Band bottom of a hexagonal array of antidots with space group P6/mmm

A particle in the infinite continuum has H = −∇²/(4π²) + V. The cell is spanned by two unit vectors 120° apart and a perpendicular one of length 1. With centres in fractional coordinates, V = 0.2 in a ball of radius 0.36 centred at (0, 0, 0); and V = 0 elsewhere. Bound its least energy E₀.

Bounds are rounded outwards (lower ones down, upper ones up), and each term in a sum's upper bound is rounded up. Percentage widths come from the printed numbers.

The balls fill f = (4π/3)×0.36³/(√3/2) ≈ 0.225666 of the cell. So ⟨V⟩ ≈ 0.045133, its variance is σ² ≈ 0.006990, and 0 ≤ E₀ ≤ 0.04514. Wave vectors are listed in the reciprocal basis, so exp(2πi G·r) is periodic for integers G = (h, j, l), and |G|² = (4/3)[h² + hj + j² + 0.75l²]. The ground state is periodic, and every wave but the constant has kinetic energy t = |G|² ≥ 1. Temple's bound is ⟨V⟩ − σ²/(1 − ⟨V⟩) ≥ 0.03781. Capping all those t at 1 lowers H to 1 + V minus the projector on the constant. So E is a lower bound if 1 + V − E is positive, with harmonic mean at least 1. At E = 0.03887 that mean is 1/(0.225666/1.16113 + 0.774334/0.96113) ≈ 1.0000001.

The Fourier coefficients are V(G) = V f F S, where F = 3(sin x − x cos x)/x³ at x = 2π|G| × radius, and S is the mean of exp(−2πi G·r) over the centres. Let w sum |V(G)|² over a set of equivalent G, so that by Parseval the w total σ². Off the constant, H ≥ t, so by the Schur complement any E below 1 with Σ w/(t − E) ≤ ⟨V⟩ − E is a lower bound. Try E = 0.04088, with F and w calculated from unrounded values:

G | count | t | x | F | S | w | w/(t − 0.04088) ≤
(0, 0, 1) | 2 | 1 | 2.26 | 0.573 | 1 | 0.001340 | 0.001398
(1, 0, 0) | 6 | 4/3 | 2.61 | 0.465 | 1 | 0.0026378 | 0.002041
(1, 0, 1) | 12 | 7/3 | 3.46 | 0.217 | 1 | 0.001147 | 0.000501
(1, 1, 0) | 6 | 4 | 4.52 | −0.004 | 1 | 2.32×10⁻⁷ | 0.000001
(0, 0, 2) | 2 | 4 | 4.52 | −0.004 | 1 | 7.75×10⁻⁸ | 0.000001
(1, 1, 1) | 12 | 5 | 5.06 | −0.062 | 1 | 9.25×10⁻⁵ | 0.000019
(2, 0, 0) | 6 | 16/3 | 5.22 | −0.072 | 1 | 6.36×10⁻⁵ | 0.000013
(1, 0, 2) | 12 | 16/3 | 5.22 | −0.072 | 1 | 0.0001273 | 0.000025

The remaining 0.00158, or 23% of σ², has t ≥ 19/3 and adds at most 0.000252. The total, 0.004251, is under ⟨V⟩ − E ≥ 0.004253, so E₀ ≥ 0.04088, which beats 0.03887.

Now keep all waves below t = Λ, and write [g] for a function's matrix in them. Schur's bound subtracts ([V²] − [V]²)/(Λ − E) from [V]. Capping the kinetic energy at Λ replaces [V] by [1/(Λ + V − E)]⁻¹ − Λ + E, since a positive g is at least [1/g]⁻¹. Either way, E is a lower bound if t plus that matrix has no eigenvalue below E.

waves | Λ | Ritz (upper) | Schur | capped | width/(⟨V⟩ − E₀) | time
1 | 1 | 0.0452 | 0.0378 | 0.0388 | 173% | 3 ms
21 | 4 | 0.04158 | 0.04112 | 0.04113 | 12% | 5 ms
59 | 19/3 | 0.04152 | 0.04128 | 0.04128 | 6.5% | 9 ms
145 | 12 | 0.041462 | 0.041373 | 0.041374 | 2.4% | 30 ms
405 | 25 | 0.041444 | 0.041413 | 0.041413 | 0.84% | 0.2 s
1057 | 44 | 0.041437 | 0.041424 | 0.041424 | 0.35% | 2.6 s

So 0.041424 ≤ E₀ ≤ 0.041437. From 145 waves on, the width falls about as Λ^−1.5. The Ritz state has kinetic energy 0.0035, and 19% of its weight in the balls, which fill 23%.

Second-order perturbation theory has Σw/t ≈ 0.001340 + 0.001978 + 0.000492 + 6×10⁻⁸ + 2×10⁻⁸ + 0.000019 + 0.000012 + 0.000024, plus at most 0.000250. Its energy, in [0.04101, 0.04127], is provably too low.

At other strengths:

V scaled by | ⟨V⟩ | capped, one wave | E₀ from 405 waves
−1 | −0.04513 | −0.05292 | [−0.049380, −0.049346]
0.25 | 0.01128 | 0.01085 | [0.011038, 0.011041]
1 | 0.04513 | 0.03887 | [0.041413, 0.041444]
4 | 0.18053 | 0.10661 | [0.13148, 0.13188]